Ground-state bootstrap of a triangle of quartic oscillators

On the whole of ℝ³, with ħ = 1, H = 0.5p_x² + 0.5p_y² + 0.25p_z² + V and
  V = 0.5(x² + y² + z²) + 0.5(x⁴ + y⁴ + z⁴) + 0.5[(x − y)⁴ + (x − z)⁴ + (y − z)⁴] − 0.1(x + y + z).
Bound the ground energy E₀ on both sides.

Bounds, including derived ones, are rounded outwards (lower ones down, upper ones up). Widths and growth factors come from the printed numbers, and keep two significant digits.

Expanded, V = 1.5x⁴ − 2x³y − 2x³z + 3x²y² + 3x²z² − 2xy³ − 2xz³ + 1.5y⁴ − 2y³z + 3y²z² − 2yz³ + 1.5z⁴ + 0.5x² + 0.5y² + 0.5z² − 0.1x − 0.1y − 0.1z. The ground state is invariant under (x, y) → (y, x). The partial derivatives of V are
  V_x = 6x³ − 6x²y − 6x²z + 6xy² + 6xz² − 2y³ − 2z³ + x − 0.1
  V_y = −2x³ + 6x²y − 6xy² + 6y³ − 6y²z + 6yz² − 2z³ + y − 0.1
  V_z = −2x³ + 6x²z − 6xz² − 2y³ + 6y²z − 6yz² + 6z³ + z − 0.1
Stationarity, ⟨[H, O]⟩ = 0, gives
  O = xp_x: ⟨p_x²⟩ = 6⟨x⁴⟩ − 6⟨x³y⟩ − 6⟨x³z⟩ + 6⟨x²y²⟩ + 6⟨x²z²⟩ − 2⟨xy³⟩ − 2⟨xz³⟩ + ⟨x²⟩ − 0.1⟨x⟩
  O = zp_z: ⟨p_z²⟩ = −4⟨x³z⟩ + 12⟨x²z²⟩ − 12⟨xz³⟩ − 4⟨y³z⟩ + 12⟨y²z²⟩ − 12⟨yz³⟩ + 12⟨z⁴⟩ + 2⟨z²⟩ − 0.2⟨z⟩
  O = p_x: 6⟨x³⟩ − 6⟨x²y⟩ − 6⟨x²z⟩ + 6⟨xy²⟩ + 6⟨xz²⟩ − 2⟨y³⟩ − 2⟨z³⟩ + ⟨x⟩ − 0.1 = 0
  O = p_z: −2⟨x³⟩ + 6⟨x²z⟩ − 6⟨xz²⟩ − 2⟨y³⟩ + 6⟨y²z⟩ − 6⟨yz²⟩ + 6⟨z³⟩ + ⟨z⟩ − 0.1 = 0
  O = 0.5xp_z − zp_x: −⟨x⁴⟩ − 3⟨x³z⟩ + 6⟨x²yz⟩ + 3⟨x²z²⟩ − ⟨xy³⟩ − 3⟨xy²z⟩ − 3⟨xyz²⟩ − 3⟨xz³⟩ + 2⟨y³z⟩ + 2⟨z⁴⟩ − 0.5⟨xz⟩ − 0.05⟨x⟩ + 0.1⟨z⟩ = 0
So E₀ = ⟨ε⟩, with ε = 4.5x⁴ − 6x³y − 6x³z + 9x²y² + 9x²z² − 6xy³ − 6xz³ + 4.5y⁴ − 6y³z + 9y²z² − 6yz³ + 4.5z⁴ + x² + y² + z² − 0.15x − 0.15y − 0.15z.

Every state has ⟨O†O⟩ ≥ 0, and the ground state also has ⟨O†[H, O]⟩ ≥ 0, as O cannot lower its energy. For O = ∂_x + W, with a polynomial W, these are ⟨P⟩ ≥ 0 and ⟨N⟩ ≥ 0, where
  P = xV_x + W² − W_x, N = ½V_xx − 2WV_x + 0.5W_x² + 0.5W_y² + 0.25W_z², and likewise in the other variables, with their own ⟨p²⟩ from above as the first term of P.

From below:
  O = ∂_x − 0.1 + 2x − 0.3y − 0.4z: P₁ = 6x⁴ − 6x³y − 6x³z + 6x²y² + 6x²z² − 2xy³ − 2xz³ + 5x² − 1.2xy − 1.6xz + 0.09y² + 0.24yz + 0.16z² − 0.5x + 0.06y + 0.08z − 1.99
  O = ∂_y − 0.1 − 0.3x + 2y − 0.4z: P₂ = −2x³y + 6x²y² − 6xy³ + 6y⁴ − 6y³z + 6y²z² − 2yz³ + 0.09x² − 1.2xy + 0.24xz + 5y² − 1.6yz + 0.16z² + 0.06x − 0.5y + 0.08z − 1.99
  O = ∂_z − 0.1 − 0.4x − 0.4y + 2.7z + 0.1z²: P₃ = −4x³z + 12x²z² − 12xz³ − 4y³z + 12y²z² − 12yz³ + 12.01z⁴ − 0.08xz² − 0.08yz² + 0.54z³ + 0.16x² + 0.32xy − 2.16xz + 0.16y² − 2.16yz + 9.27z² + 0.08x + 0.08y − 0.94z − 2.69
  ε − 0.5P₁ − 0.5P₂ − 0.25P₃ = 1.5x⁴ − 2x³y − 2x³z + 3x²y² + 3x²z² − 2xy³ − 2xz³ + 1.5y⁴ − 2y³z + 3y²z² − 2yz³ + 1.4975z⁴ + 0.02xz² + 0.02yz² − 0.135z³ − 1.585x² + 1.12xy + 1.22xz − 1.585y² + 1.22yz − 1.4775z² + 0.05x + 0.05y + 0.005z + 2.6625
This is 2.04 plus a sum of squares, whose exact Gram matrix has size 10.
Hence E₀ ≥ 2.04.

From above:
  O = ∂_x + 3x − 0.3y − 0.2z: N₄ = −36x⁴ + 39.6x³y + 38.4x³z − 39.6x²y² − 6x²yz − 38.4x²z² + 15.6xy³ + 2.4xy²z + 3.6xyz² + 14.4xz³ − 1.2y⁴ − 0.8y³z − 1.2yz³ − 0.8z⁴ + 3x² − 5.4xy − 5.6xz + 3y² + 3z² + 0.6x − 0.06y − 0.04z + 5.055
  O = ∂_y − 0.3x + 3y − 0.2z: N₅ = −1.2x⁴ + 15.6x³y − 0.8x³z − 39.6x²y² + 2.4x²yz + 39.6xy³ − 6xy²z + 3.6xyz² − 1.2xz³ − 36y⁴ + 38.4y³z − 38.4y²z² + 14.4yz³ − 0.8z⁴ + 3x² − 5.4xy + 3y² − 5.6yz + 3z² − 0.06x + 0.6y − 0.04z + 5.055
  O = ∂_z − 0.2x − 0.2y + 3.9z: N₆ = −0.8x⁴ − 0.8x³y + 18x³z + 2.4x²yz − 49.2x²z² − 0.8xy³ + 2.4xy²z − 4.8xyz² + 49.2xz³ − 0.8y⁴ + 18y³z − 49.2y²z² + 49.2yz³ − 46.8z⁴ + 3x² − 5.6xz + 3y² − 5.6yz + 1.2z² − 0.04x − 0.04y + 0.78z + 4.3425
  −ε − 0.19N₄ − 0.19N₅ − 0.13N₆ − 0.02V_x − 0.02V_y − 0.03V_z = 2.672x⁴ − 4.384x³y − 3.484x³z + 6.048x²y² + 0.372x²yz + 4.692x²z² − 4.384xy³ + 0.372xy²z − 0.744xyz² − 2.904xz³ + 2.672y⁴ − 3.484y³z + 4.692y²z² − 2.904yz³ + 1.888z⁴ − 0.02x³ − 0.06x²z + 0.06xz² − 0.02y³ − 0.06y²z + 0.06yz² − 0.1z³ − 2.53x² + 2.052xy + 1.792xz − 2.53y² + 1.792yz − 2.296z² + 0.0326x + 0.0326y + 0.0338z − 2.478425
This is −3.4 plus a sum of squares, whose exact Gram matrix has size 10.
Hence E₀ ≤ 3.4.

Give weight 1 to x, y and z and weight 2 to each momentum. Both conditions, for all O up to a total weight, and stationarity, for products of two such O, form a semidefinite program in the moments. Its least and greatest ⟨H⟩ bound E₀, and its duals are checked exactly. The width between the bounds is relative to the zero-point energy, E₀ − min V ≈ 2.57.

constraints | free moments | lower | upper | width | seconds
⟨V⟩ with position moments only | 21 | −0.0149 | none | — | 0.03
weight 2, without ⟨O†[H, O]⟩ ≥ 0 | 18 | 2.17 | none | — | 0.04
weight 2 (13 operators) | 28 | 2.17 | 3.12 | 0.37 | 0.08
weight 3 (32 operators) | 78 | 2.5504 | 2.589 | 0.015 | 0.5
weight 4 (71 operators) | 149 | 2.5527306 | 2.55308 | 1.4×10⁻⁴ | 5
weight 5 (140 operators) | 297 | 2.55274051 | 2.55274084 | 1.3×10⁻⁷ | 69

Trial states give E₀ ≤ 2.68 (Hartree product) and E₀ ≤ 2.55274053 (24 oscillator states a variable). The bootstrap's upper bound passes the first at weight 3.

With constraints left out at weight 3, each bound's distance from the opposite end of the best interval, [2.55274051, 2.55274053], grows by the factor in brackets:

restriction | lower | upper
momenta appear in no product | 2.5441 (×3.7) | 3.07 (×14)
no O above weight 2 mixes variables | 2.471 (×35) | 2.69 (×3.8)
⟨O†[H, O]⟩ ≥ 0 only to weight 2, stationarity kept | 2.17 (×160) | 3.12 (×16)
⟨O†O⟩ only to weight 2 | 2.17 (×160) | 3.12 (×16)
no O of weight 3 acts on x or y | 2.24 (×130) | 3.05 (×14)

The same constraints bound other means. The further columns are uncertified.

mean of | certified at weight 3 | a loose optimum at weight 2, without ⟨O†[H, O]⟩ ≥ 0 | Hartree product state
x | [0.0416, 0.0487] | 0.040 | 0.048
z | [0.0428, 0.0509] | 0.042 | 0.050
x² | [0.2260, 0.2312] | 0.27 | 0.20
z² | [0.1710, 0.1752] | 0.20 | 0.15
xy | [0.0498, 0.0554] | 0.050 | 0.0023
yz | [0.0437, 0.0470] | 0.043 | 0.0024
x⁴ | [0.1489, 0.1546] | 0.099 | 0.11
p_x² | [1.202, 1.224] | 0.99 | 1.27

The covariance of x and y is in [0.0474, 0.0537], so they are correlated. O = x − y − 0.01xz + 0.01yz − 0.1x³ + 0.12x²y − 0.12xy² + 0.1y³ has zero mean, ⟨O[H, O]⟩ ≤ 0.8509 and ⟨O²⟩ ≥ 0.2909, so E₁ − E₀ ≤ 2.926 (diagonalization gives 1.239). The variance of z is at least 0.168, so the dipole sum rule makes its polarizability at least 8 × 0.168² ≥ 0.225.